Ground-state bootstrap of a loop of four Josephson junctions

Superconducting islands 1, 2 and 3 and the ground, 0, are joined by the junctions 1–0, 1–2, 2–3 (area 0.5, flux phase π) and 3–0. A junction of the default area, 1, has capacitance C and Josephson energy 10, in units of e²/2C. A further capacitance 0.5C joins 3–0. H = 4nᵀc⁻¹n + V, where c is the capacitance matrix in units of C, nⱼ = −i ∂/∂φⱼ counts Cooper pairs, with no cut-off, and
  V = −10 cos φ₁ − 10 cos φ₃ − 10 cos(φ₁ − φ₂) + 5 cos(φ₂ − φ₃).
Bound the ground energy E₀ on both sides.

Bounds, including derived ones, are rounded outwards (lower ones down, upper ones up). Gaps and growth factors come from the printed numbers.

Here c = [2, −1, 0; −1, 1.5, −0.5; 0, −0.5, 2], so the charging energy is (22n₁² + 32n₁n₂ + 8n₁n₃ + 32n₂² + 16n₂n₃ + 16n₃²)/7. The ground state is invariant under (φ₁, φ₂, φ₃) → (−φ₁, −φ₂, −φ₃). For an angle θ, write i[H, θ] = 2κm with [θ, m] = i, and V′ = i[m, V]. The stationarity of m sin tθ is the recursion 2κt⟨m cos tθ m⟩ = ⟨V′ sin tθ⟩ − ½κt³⟨cos tθ⟩. For instance, at t = 1:
  θ = φ₁: κ = 22/7, m = (11n₁ + 8n₂ + 2n₃)/11, V′ = (110 sin φ₁ + 20 sin φ₃ + 30 sin(φ₁ − φ₂) − 30 sin(φ₂ − φ₃))/11
    ⟨m cos θ m⟩ = (385 − 121⟨cos φ₁⟩ + 105⟨cos φ₂⟩ − 385⟨cos 2φ₁⟩ − 70⟨cos(φ₁ + φ₃)⟩ + 70⟨cos(φ₁ − φ₃)⟩ − 105⟨cos(2φ₁ − φ₂)⟩ + 105⟨cos(φ₁ + φ₂ − φ₃)⟩ − 105⟨cos(φ₁ − φ₂ + φ₃)⟩)/484
  θ = φ₁ − φ₂: κ = 22/7, m = (3n₁ − 8n₂ − 2n₃)/11, V′ = (30 sin φ₁ − 20 sin φ₃ + 110 sin(φ₁ − φ₂) + 30 sin(φ₂ − φ₃))/11
    ⟨m cos θ m⟩ = (385 + 105⟨cos φ₂⟩ − 105⟨cos(φ₁ − φ₃)⟩ − 121⟨cos(φ₁ − φ₂)⟩ − 105⟨cos(2φ₁ − φ₂)⟩ + 70⟨cos(φ₁ − φ₂ + φ₃)⟩ − 70⟨cos(φ₁ − φ₂ − φ₃)⟩ − 385⟨cos(2φ₁ − 2φ₂)⟩ + 105⟨cos(φ₁ − 2φ₂ + φ₃)⟩)/484

For a real periodic F, H is the local energy ε = (H exp F)/exp F plus a positive form in the operators ∂ⱼ − ∂ⱼF. Take
  F = cos φ₁ + 1.2 cos φ₃ + cos(φ₁ − φ₂) − 0.4 cos(φ₂ − φ₃)
  ∂₁F = −sin φ₁ − sin(φ₁ − φ₂)
  ∂₂F = sin(φ₁ − φ₂) + 0.4 sin(φ₂ − φ₃)
  ∂₃F = −1.2 sin φ₃ − 0.4 sin(φ₂ − φ₃)
  ε = (−902 − 1200 cos φ₁ − 54 cos φ₂ − 1270 cos φ₃ + 275 cos 2φ₁ + 120 cos(φ₁ + φ₃) − 1200 cos(φ₁ − φ₂) + 555 cos(φ₂ − φ₃) + 288 cos 2φ₃ + 150 cos(2φ₁ − φ₂) − 120 cos(φ₁ + φ₂ − φ₃) + 120 cos(φ₁ − φ₂ − φ₃) − 96 cos(φ₂ − 2φ₃) + 275 cos(2φ₁ − 2φ₂) − 120 cos(φ₁ − 2φ₂ + φ₃) + 64 cos(2φ₂ − 2φ₃))/175
A sum of squares proves ε ≥ −18.5, so E₀ ≥ −18.5.

At level L, an operator O combines products of up to L of V's exponentials, and of up to L − 1 with one nⱼ. Every state has ⟨O†O⟩ ≥ 0, and the ground state is stationary and has ⟨O†[H, O]⟩ ≥ 0 too. The least and greatest ⟨H⟩ that they allow bound E₀, by exactly checked semidefinite duals. The gap is from the lower bound to the best trial energy, relative to the zero-point energy, E₀ − min V ≈ 8.97.

L | operators | lower, from ⟨O†O⟩ alone | lower | upper | gap | seconds
1 | 12 | −18.37 | −17.99 | none | 0.11 | 0.07
2 | 62 | −17.12 | −17.044 | −14.27 | 0.0035 | 6

Trial states give E₀ ≤ −14.52 (a product state) and E₀ ≤ −17.013 (all |nⱼ| ≤ 9). With constraints left out at level 2:

restriction | lower | distance from the best trial energy grows by
no exponential multiplies an nⱼ | −17.26 | ×8.0
only multiples of one term's angle | −17.077 | ×2.1
⟨O†[H, O]⟩ ≥ 0 only at level 1, stationarity kept | −17.112 | ×3.2
no product of two exponentials | −17.18 | ×5.4
no new operator uses φ₁ | −17.17 | ×5.1

The constraints bound other means too. The last two columns are uncertified.

mean of | certified at level 2, with ⟨H⟩ ≤ the trial energy | an optimum of ⟨O†O⟩ ≥ 0 at level 1 | product state
cos φ₁ | [0.719, 0.746] | 0.71 | 0.82
cos(φ₁ − φ₂) | [0.719, 0.746] | 0.71 | 0.50
cos(φ₂ − φ₃) | [0.231, 0.273] | 0.014 | 0.35
cos φ₃ | [0.762, 0.780] | 0.75 | 0.78
n₁² | [0.909, 0.971] | 0.71 | 0.72
n₁n₂ | [−0.494, −0.444] | −0.36 | 0 within 10⁻⁴
n₃² | [0.518, 0.564] | 0.45 | 0.57

The mean of 5 cos(φ₂ − φ₃) is provably positive, so that term is frustrated. O = 0.8 sin φ₁ − sin φ₃ − 0.8 sin(φ₁ − φ₂) + 0.5 sin(φ₂ − φ₃) has zero mean, ⟨O[H, O]⟩ ≤ 4.121 and ⟨O²⟩ ≥ 1.757, so E₁ − E₀ ≤ 2.346 (diagonalization gives 1.974). With a flux phase of 0 on junction 2–3 instead, level 2 and a trial state put E₀ in [−22.917, −22.905], lower by at least 5.86. The harmonic approximation min V + ½Σω, with min V ≈ −25.981 and ω ≈ 5.06, 7.32, 8.32, gives −15.631, which is provably too high.